Certified correlations of the spin-(½, 2, ½) Heisenberg period-three chain

Each cell n ∈ ℤ has spins aₙ, bₙ and cₙ of lengths ½, 2 and ½ (ħ = 1), and

H = Σₙ [aₙ·bₙ + 0.5 bₙ·cₙ + 1.5 cₙ·aₙ₊₁].

Bound the mean of O = aₙ·bₙ, averaged over n, in every ground state, and then other correlations.

Bounds, including those on probabilities, are rounded outwards (lower ones down, upper ones up). Widths and probabilities come from the printed bounds.

The spectrum of O runs from −1.5 to 1. A matrix-product state of bond dimension χ = 48 has energy at most U = −2.5612 per cell. A ground state of H is a trial state for H + tΣₙO, so if that operator's energy is at least L(t), then t⟨O⟩ ≥ L(t) − U.

For t = 2, that operator is the sum of the translates of

K = 3 a₂·b₂ + 0.5 b₁·c₁ + 1.5 c₁·a₂.

For total spin 0, with b₁ + c₁ of length 3/2 or 5/2, the matrix is [[−219/40, 3√6/10], [3√6/10, 119/40]]. The lowest sectors of K begin at −(10 + √1177)/8 ≈ −5.5384 for total spin 0, −5.495 for 1 and −5.401 for 2. So ⟨O⟩ ≥ (−5.539 + 2.5612)/2 ≥ −1.489.

For t = −0.5, take

K = 0.5 a₂·b₂ + 0.5 b₁·c₁ + 1.5 c₁·a₂.

For total spin 0, with b₁ + c₁ of length 3/2 or 5/2, the matrix is [[−69/40, 3√6/10], [3√6/10, 19/40]]. The lowest sectors of K begin at −(5 + 4√7)/8 ≈ −1.948 for total spin 0, −1.913 for 1 and −1.835 for 2. So ⟨O⟩ ≤ (−1.948 + 2.5612)/(−0.5) ≤ −1.226.

Averaged over translations, any state's density matrix on the consecutive sites a₁, b₁, c₁, a₂, b₂, c₂, a₃, b₃ (written a₁…b₃) has equal marginals on its first and last five spins. Minimizing the energy over all such matrices, at round values of t picked with hindsight from the optimization below, gives:

t | L(t) | ⟨O⟩
−0.5 | −1.906 | ≤ −1.310
−0.2 | −2.2984 | ≤ −1.314
−0.1 | −2.4347 | ≤ −1.265
0.2 | −2.8534 | ≥ −1.461
0.5 | −3.282 | ≥ −1.442
1 | −4.008 | ≥ −1.447

With t optimized for each side, and shown rounded, the interval closes as follows. Each row rests on separate certificates, which are not printed. Widths are fractions of the operator's spectral range.

best cluster tried of each length, by L(0) | L(0) | best t (lower, upper) | ⟨O⟩ | width | time
b₁…b₂ | −2.62501 | 2.8, −0.629 | −1.488 to −1.234 | 10% | 0.3 s
c₁…a₃ | −2.609 | 1.7, −0.555 | −1.478 to −1.249 | 9.2% | 0.07 s
a₁…c₂ | −2.609 | 1.7, −0.555 | −1.478 to −1.249 | 9.2% | 0.3 s
b₁…b₃ | −2.576 | 0.61, −0.338 | −1.447 to −1.317 | 5.2% | 0.9 s
a₁…b₃ | −2.573 | 0.53, −0.31 | −1.441 to −1.322 | 4.8% | 2 s

Without any U, a₁…b₃ allows −1.5 to 1; with U = −1.87499 (χ = 1), −1.5 to −0.499; with U = −2.522 (χ = 2), −1.480 to −1.233; with U = −2.55 (χ = 4), −1.458 to −1.291; with U = −2.5586 (χ = 8), −1.446 to −1.314.

The same method bounds other means. The last two columns, from the density matrix that gives L(0) and from the trial state, are uncertified.

operator | spectral range | proved on a₁…b₃ | width | at L(0) | trial state
aₙ·bₙ | 2.5 | −1.441 to −1.322 | 4.8% | −1.389 | −1.389
bₙ·cₙ | 2.5 | −1.427 to −1.277 | 6.0% | −1.363 | −1.358
cₙ·aₙ₊₁ | 1 | −0.393 to −0.274 | 12% | −0.335 | −0.329
aₙ·cₙ | 1 | 0.199 to 0.239 | 4.0% | 0.222 | 0.220
bₙ·aₙ₊₁ | 2.5 | 0.744 to 0.899 | 6.2% | 0.830 | 0.790
cₙ·bₙ₊₁ | 2.5 | 0.785 to 0.952 | 6.7% | 0.882 | 0.852
aₙ·aₙ₊₁ | 1 | −0.197 to −0.102 | 9.5% | −0.149 | −0.139
bₙ·bₙ₊₁ | 10 | −4.418 to −3.839 | 5.8% | −4.209 | −3.908
cₙ·cₙ₊₁ | 1 | −0.239 to −0.116 | 12% | −0.176 | −0.166

These averages over n have consequences. The spins aₙ and bₙ are entangled for at least some n, as −1.322 < −1, the limit for separable states. The spins bₙ and cₙ are entangled for at least some n, as −1.277 < −1. The spins cₙ and aₙ₊₁ are entangled for at least some n, as −0.274 < −0.25, and form a singlet with mean probability 52.4 to 64.3%.